Bazley's bounds for two particles in a three-dimensional trap, with softened dipolar repulsion

Two particles in ℝ³ have H = ½(p₁² + p₂² + r₁² + r₂²) + V in oscillator units, with V = 30/(1 + r³) at distance r. E is the lowest level with relative angular momentum 3 (as for polarized fermions) and an unexcited centre of mass.

Bounds are rounded outwards (lower ones down, upper ones up). Gaps come from the printed numbers.

Write the state as f(r) times the free r³ exp(−r²/4). On f, H = 6 + K + V, and means ⟨…⟩ have the weight r⁸ exp(−r²/2). Here Krᵏ = k rᵏ − k(k + 7) rᵏ⁻², so Kr² = −18 + 2r² and Kr⁴ = −44r² + 4r⁴. ⟨Krᵏ⟩ = 0 and ⟨r⟩ = μ = (128/35)√(2/π) ≈ 2.917978 give ⟨r²⟩ = 9, ⟨r³⟩ = 10μ, ⟨r⁴⟩ = 99, ⟨r⁵⟩ = 120μ, ⟨r⁶⟩ = 1287, ⟨r⁷⟩ = 1680μ, ⟨r⁸⟩ = 19305, ⟨r⁹⟩ = 26880μ and ⟨r¹¹⟩ = 483840μ.

K has eigenfunctions f₀ = 1, f₁ = 1 − (1/9)r² and f₂ = 1 − (2/9)r² + (1/99)r⁴, at 0, 2 and 4, and ⟨f₁²⟩ = ⟨1 − (2/9)r² + (1/81)r⁴⟩ = 1 − 2 + 11/9 = 2/9 and ⟨f₂²⟩ = ⟨1 − (4/9)r² + (62/891)r⁴ − (4/891)r⁶ + (1/9801)r⁸⟩ = 1 − 4 + 62/9 − 52/9 + 65/33 = 8/99. If P projects on the first n, Schwarz's inequality gives Bazley's V ≥ P(PV⁻¹P)⁻¹P. K plus this smaller operator is an n × n matrix with all other levels untouched, so its levels are lower bounds. V⁻¹ = (1 + r³)/30 needs
⟨f₀|1 + r³|f₀⟩ = ⟨1 + r³⟩ = 1 + 10μ
⟨f₀|1 + r³|f₁⟩ = ⟨1 − (1/9)r² + r³ − (1/9)r⁵⟩ = 1 − 1 + 10μ − (40/3)μ = −(10/3)μ
⟨f₁|1 + r³|f₁⟩ = ⟨1 − (2/9)r² + r³ + (1/81)r⁴ − (2/9)r⁵ + (1/81)r⁷⟩ = 2/9 + (110/27)μ
⟨f₀|1 + r³|f₂⟩ = ⟨1 − (2/9)r² + r³ + (1/99)r⁴ − (2/9)r⁵ + (1/99)r⁷⟩ = (10/33)μ
⟨f₁|1 + r³|f₂⟩ = ⟨1 − (1/3)r² + r³ + (31/891)r⁴ − (1/3)r⁵ − (1/891)r⁶ + (31/891)r⁷ − (1/891)r⁹⟩ = −(170/99)μ
⟨f₂|1 + r³|f₂⟩ = ⟨1 − (4/9)r² + r³ + (62/891)r⁴ − (4/9)r⁵ − (4/891)r⁶ + (62/891)r⁷ + (1/9801)r⁸ − (4/891)r⁹ + (1/9801)r¹¹⟩ = 8/99 + (7390/3267)μ.
Normalized, V⁻¹ ≈ [[1.006, −0.6878, 0.1037], [−0.6878, 1.817, −1.246], [0.1037, −1.246, 2.756]], which is inverted before rounding.
n = 1 gives the level 30/(1 + 10μ) ≈ 0.994 < 2, so E − 6 ≥ 0.994.
For n = 2, inverting and adding K gives [[1.3412, 0.5078], [0.5078, 2.7428]], with lowest eigenvalue 2.042 − √(0.7008² + 0.5078²) ≈ 1.177 < 4, so E − 6 ≥ 1.176.
For n = 3, inverting and adding K gives [[1.4831, 0.7587, 0.2873], [0.7587, 3.1862, 0.5079], [0.2873, 0.5079, 4.5817]], with lowest eigenvalue 1.192 < 6, so E − 6 ≥ 1.191.

Rayleigh–Ritz in the same functions gives upper bounds. Here are the bounds on E − 6, with gaps relative to V's shift of this level, about 1.19.
n | lower | upper | gap
1 | 0.994 | 1.624 | 53%
2 | 1.176 | 1.200 | 2.0%
4 | 1.19377 | 1.19418 | 0.034%
8 | 1.194123 | 1.194143 | 0.0017%
16 | 1.1941353 | 1.1941374 | 0.00018%
32 | 1.1941371566 | 1.1941371640 | 6.2×10⁻⁷%
Altogether 7.1941371566 ≤ E ≤ 7.1941371640.